A separable force with a repulsive part

(a) An s wave u(r), with u(0) = 0, has the energy ∫u′² − g(∫Au)² + h(∫Bu)², where A = e^(−r/2), B = e^(−3r), g = 4 and h = 24. Enclose its lowest energy E₀.
(b) As in (a), with h = 200.

Bounds are rounded outwards (lower ones down, upper ones up), and the test's values are rounded towards 1. Gaps and percentages come from the rounded numbers as printed.

(a) Dropping both positive terms, E₀ ≥ −g∫A² = −4(1) = −4. To keep the kinetic energy, let [·, ·] be the form of the inverse of κ² − d²/dr², so that [e^(−ar), e^(−br)] = 1/((a + b)(a + κ)(b + κ)). By Cauchy–Schwarz, E₀ ≥ −κ² exactly when g([A, A] − [A, B]²/(1/h + [B, B])) ≤ 1.

Without the repulsion, κ = 5/3 passes, as g[A, A] = 4(36/169) = 144/169 ≤ 1. So E₀ ≥ −25/9.

At κ = 3/2, [A, A] = 1/4, [A, B] = 2/63 and [B, B] = 2/243. The test gives 4(1/4 − (2/63)²/(97/1944)) ≤ 0.92, so E₀ ≥ −9/4.

At κ = 4/3, [A, A] = 36/121, [A, B] = 36/1001 and [B, B] = 3/338. The test gives 4(36/121 − (36/1001)²/(205/4056)) ≥ 1.087, so E₀ < −16/9.

So −2.25 ≤ E₀ ≤ −1.77, a gap of 24% of the binding energy. Numerically (uncertified) E₀ ≈ −2.002. On the same scale the lower bounds −4.00, −2.78 and −2.25 miss it by 100%, 39% and 12%, and the upper by 12%.

(b) Dropping both positive terms, E₀ ≥ −g∫A² = −4(1) = −4.

Without the repulsion, κ = 5/3 passes, as g[A, A] = 4(36/169) = 144/169 ≤ 1. So E₀ ≥ −25/9.

At κ = 6/5, [A, A] = 100/289, [A, B] = 100/2499 and [B, B] = 25/2646. The test gives 4(100/289 − (100/2499)²/(3823/264600)) ≤ 0.941, so E₀ ≥ −36/25.

At κ = 9/8, [A, A] = 64/169, [A, B] = 128/3003 and [B, B] = 32/3267. The test gives 4(64/169 − (128/3003)²/(9667/653400)) ≥ 1.023, so E₀ < −81/64.

So −1.440 ≤ E₀ ≤ −1.265, a gap of 13% of the binding energy. Numerically (uncertified) E₀ ≈ −1.3119. On the same scale the lower bounds −4.000, −2.778 and −1.440 miss it by 205%, 112% and 9.8%, and the upper by 3.6%.